Consistent marginals for the spin-½ compass sawtooth chain

Each cell n ∈ ℤ has spins aₙ and bₙ of length ½ (ħ = 1), and

H = Σₙ [aˣₙbˣₙ + bˣₙaˣₙ₊₁ − aᶻₙaᶻₙ₊₁].

Bound the ground-state energy per cell, e, by requiring a cluster's density matrix to look translation invariant.

Gaps and percentages come from the printed, rounded numbers.

On the consecutive sites a₁, b₁, a₂, b₂, a₃, b₃ (written a₁…b₃), sharing each term equally among its copies gives

K = (1/3) (aˣ₁bˣ₁ + aˣ₂bˣ₂ + aˣ₃bˣ₃) + (1/2) (bˣ₁aˣ₂ + bˣ₂aˣ₃) − (1/2) (aᶻ₁aᶻ₂ + aᶻ₂aᶻ₃),

whose translates add up to H. The sectors of K begin at −0.545711 for even parity of the number of steps down from all spins up and −0.545711 for odd. So e ≥ −0.54572 (bounds are verified and rounded outwards). Averaged over translations, the true state has the same reduced density matrix (marginal) on a₁…b₂ and a₂…b₃, and minimizing ⟨K⟩ under that condition raises the bound to −0.53868. To see what matters, each row below requires one more operator to have the same mean on all its copies in the cluster. Each was picked for its gain and simplicity, from up to 13 tried at that step.

operator | copies' means in the previous optimal density matrix | e ≥ | part of the full gain so far
aˣₙbˣₙ | −0.226, −0.218, −0.237 | −0.53958 | 87%
bˣₙaˣₙ₊₁ | −0.226, −0.233 | −0.53868 | 100%

The multipliers of these conditions add terms that cancel between translates. Rounded, they give the certificate

K′ = 0.2 aˣ₁bˣ₁ + 0.7 aˣ₂bˣ₂ + 0.1 aˣ₃bˣ₃ + 0.9 bˣ₁aˣ₂ + 0.1 bˣ₂aˣ₃ − 0.5 aᶻ₁aᶻ₂ − 0.5 aᶻ₂aᶻ₃.

The sectors of K′ begin at −0.53869 for even parity and −0.53869 for odd. The lowest is a root of 400λ³ + 160λ² − 93λ − 34. So e ≥ −0.53869. The last row's −0.53868 uses the multipliers before rounding, in a separate certificate.

On a₁…a₄, equal shares give −0.53868, and equal marginals on a₁…a₃ and a₂…a₄ give −0.53395.

operator | copies' means in the previous optimal density matrix | e ≥ | part of the full gain so far
aˣₙaˣₙ₊₁ | 0.239, 0.222, 0.239 | −0.53577 | 62%
aᶻₙaᶻₙ₊₁ | 0.067, 0.088, 0.067 | −0.53395 | 100%

Rounded, the multipliers of these conditions give

K″ = 0.35 aˣ₁bˣ₁ + 0.3 aˣ₂bˣ₂ + 0.35 aˣ₃bˣ₃ + 0.35 bˣ₁aˣ₂ + 0.3 bˣ₂aˣ₃ + 0.35 bˣ₃aˣ₄ − 0.4 aᶻ₁aᶻ₂ − 0.2 aᶻ₂aᶻ₃ − 0.4 aᶻ₃aᶻ₄ + 0.25 aˣ₁aˣ₂ − 0.5 aˣ₂aˣ₃ + 0.25 aˣ₃aˣ₄.

The sectors of K″ begin at −0.534103 for even parity and −0.534103 for odd. So e ≥ −0.53411. The last row's −0.53395 uses the multipliers before rounding, in a separate certificate.

Matrix-product states of bond dimension χ give e ≤ −0.5317 (χ = 2 to 32). The best product state found has −0.5000, so the correlation energy is about 0.0317. The table's three lower bounds impose no condition, equal means for the terms of H, and equal marginals. The gap from the third to −0.5317 is given relative to the correlation energy.

best cluster tried of each length | states | no condition | terms of H | marginals | gap | time
a₁b₁a₂ | 8 | −0.560 | −0.560 | −0.560 | 89% | 0.03 s
a₁…b₂ | 16 | −0.560 | −0.560 | −0.560 | 89% | 0.03 s
a₁…a₃ | 32 | −0.543 | −0.53868 | −0.53868 | 22% | 0.03 s
a₁…b₃ | 64 | −0.54572 | −0.53868 | −0.53868 | 22% | 0.05 s
a₁…a₄ | 128 | −0.53868 | −0.53395 | −0.53395 | 7.1% | 0.1 s
a₁…b₄ | 256 | −0.5410 | −0.53395 | −0.53395 | 7.1% | 1 s

Hence −0.53395 ≤ e ≤ −0.5317. The lower bound comes from the marginals on a₁…a₄, by a separate certificate that is not printed. On a₁…b₄, operators outside H add nothing to the digits of −0.53395.

uncertified mean | optimum on 6 spins | on 8 | trial state
aˣₙbˣₙ | −0.228 | −0.231 | −0.234
bˣₙaˣₙ₊₁ | −0.228 | −0.231 | −0.234
aᶻₙaᶻₙ₊₁ | 0.083 | 0.073 | 0.065

The optimum has entropy 1.00 bits on a₁…b₃ but 1.26 on a₁…b₂, a drop that no translation-invariant state can have. On a₁…b₄ the drop is 0.24 bits.

With coefficient g on O = aᶻₙaᶻₙ₊₁, equal marginals within a₁…a₄ and freshly optimized trial states with χ ≤ 16 give:

g | e ≥ | e ≤ | product state | gap | ⟨O⟩ at the optimum | in the trial state
−0.25 | −0.501965 | −0.501955 | −0.500000 | 0.51% | 0.016 | 0.016
−0.5 | −0.50800 | −0.50784 | −0.50000 | 2.0% | 0.033 | 0.032
−1 | −0.53395 | −0.5317 | −0.5000 | 7.1% | 0.073 | 0.065
−1.5 | −0.5821 | −0.5732 | −0.5417 | 28% | 0.120 | 0.102
−2 | −0.654 | −0.636 | −0.625 | 164% | 0.163 | 0.159